Spectral gap of a quantum graph with eleven vertices and 19 wires

The wires are BG, DE, EG, GJ, HI of length 1; AB, AC, AD, AF, BE, CE, CI, DG, HK, IJ of length 2; BI, CF, FH, FJ of length 3. The Hamiltonian is −d²/dx², with ψ continuous and outgoing slopes that add up to zero at each vertex, so λ₁ = 0. Bound the gap λ₂. How far does it fall when a wire is cut at its midpoint?

Bounds are rounded outwards (lower ones down, upper ones up). Percentages and ratios come from the printed bounds.

Cutting HK disconnects the graph, so rearrangement compares it only with an interval of the same length 37 (Nicaise): λ₂ ≥ π²/1369 ≥ 0.00720.

From above, take ψ linear on each wire, with A = −2, B = −3, C = −1, D = −4, E = −4, F = 2, G = −3, H = 7, I = 3, J = 0, K = 11.

wire | ℓ | ∫ψ′² | ∫ψ | ∫ψ²
AB | 2 | 1/2 | −5 | 38/3
AC | 2 | 1/2 | −3 | 14/3
AD | 2 | 2 | −6 | 56/3
AF | 2 | 8 | 0 | 8/3
BE | 2 | 1/2 | −7 | 74/3
BG | 1 | 0 | −3 | 9
BI | 3 | 12 | 0 | 9
CE | 2 | 9/2 | −5 | 14
CF | 3 | 3 | 3/2 | 3
CI | 2 | 8 | 2 | 14/3
DE | 1 | 0 | −4 | 16
DG | 2 | 1/2 | −7 | 74/3
EG | 1 | 1 | −7/2 | 37/3
FH | 3 | 25/3 | 27/2 | 67
FJ | 3 | 4/3 | 3 | 4
GJ | 1 | 9 | −3/2 | 3
HI | 1 | 16 | 5 | 79/3
HK | 2 | 8 | 18 | 494/3
IJ | 2 | 9/2 | 3 | 6
all | 37 | 263/3 | 1 | 427

With its mean removed, λ₂ ≤ (263/3)/(427 − 1²/37) = 9731/47394 ≤ 0.2054.

On all such functions, ∫ψ′² − 0.18∫ψ² has the diagonal (1.52, 1.853, 1.293, 1.7, 2.64, 0.84, 3.2, 1.473, 1.853, 1.473, 0.38) and the off-diagonals −1.03 for ℓ = 1, −0.56 for ℓ = 2 and −0.4233 for ℓ = 3. Of its pivots 1.52, 1.65, 1.06, 1.42, 0.994, −0.521, 5.88, 1.35, 1.61, 1.72, 0.070, one is negative, so these functions' gap exceeds 0.18. The rest of a general ψ vanishes at the vertices, adds its energy without a cross term, and costs at least π²/9. By Cauchy–Schwarz, 1/λ₂ ≤ 1/0.18 + 9/π², so λ₂ ≥ 0.1546. Dividing the wires into equal elements, the same two arguments give:

length | nodes | lower | upper | width/upper | time
1 | 29 | 0.1889 | 0.1926 | 1.9% | 2 ms
1/2 | 66 | 0.18941 | 0.19033 | 0.48% | 4 ms
1/4 | 140 | 0.18953 | 0.18977 | 0.13% | 10 ms
1/8 | 288 | 0.189564 | 0.189622 | 0.031% | 60 ms

On a wire of length ℓ, a solution of energy k² is fixed by its end values, which allows an exact count. The number of levels below k² is Σ⌊kℓ/π⌋ plus the number of negative Gaussian pivots of the vertex matrix with diagonal Σ cot kℓ and off-diagonals −1/sin kℓ.

Here every kℓ is below π, so only the pivots count.

k | pivots, A to K | count
0.4354 | 3.37, 3.60, 2.22, 3.10, 1.71, −3.30, 7.71, 2.82, 3.25, 3.55, 1.6×10⁻⁵ | 1
0.43541 | 3.37, 3.60, 2.22, 3.10, 1.71, −3.30, 7.71, 2.82, 3.25, 3.55, −6.5×10⁻⁵ | 2

The count alone gives 0.1895731 ≤ λ₂ ≤ 0.1895819, and its lower bound is 26 times the first one.

A cut only removes a constraint, so it cannot raise λ₂. The same count is repeated for each wire that lies on a loop.

cut | trial ψ at its vertices | new λ₂ ≥ | new λ₂ ≤ | change of midpoint
BI | −3, 3 | 0.14364 | 0.14365 | −24%
FH | 2, 7 | 0.12459 | 0.12460 | −34%
AF | −2, 2 | 0.14159 | 0.14160 | −25%
CI | −1, 3 | 0.14629 | 0.14630 | −23%
HI | 7, 3 | 0.072663 | 0.072664 | −62%
CE | −1, −4 | 0.16164 | 0.16165 | −15%
CF | −1, 2 | 0.17276 | 0.17277 | −8.9%
GJ | −3, 0 | 0.12945 | 0.12946 | −32%
IJ | 3, 0 | 0.15469 | 0.15470 | −18%
AD | −2, −4 | 0.17739 | 0.17740 | −6.4%
FJ | 2, 0 | 0.16946 | 0.16947 | −11%
AB | −2, −3 | 0.18787 | 0.18788 | −0.90%
AC | −2, −1 | 0.18129 | 0.18130 | −4.4%
BE | −3, −4 | 0.18840 | 0.18841 | −0.62%
DG | −4, −3 | 0.18684 | 0.18685 | −1.4%
EG | −4, −3 | 0.18741 | 0.18742 | −1.1%
BG | −3, −3 | 0.18949 | 0.18950 | −0.04%
DE | −4, −4 | 0.18788 | 0.18789 | −0.89%

Among these, the largest fall is 62%, for HI.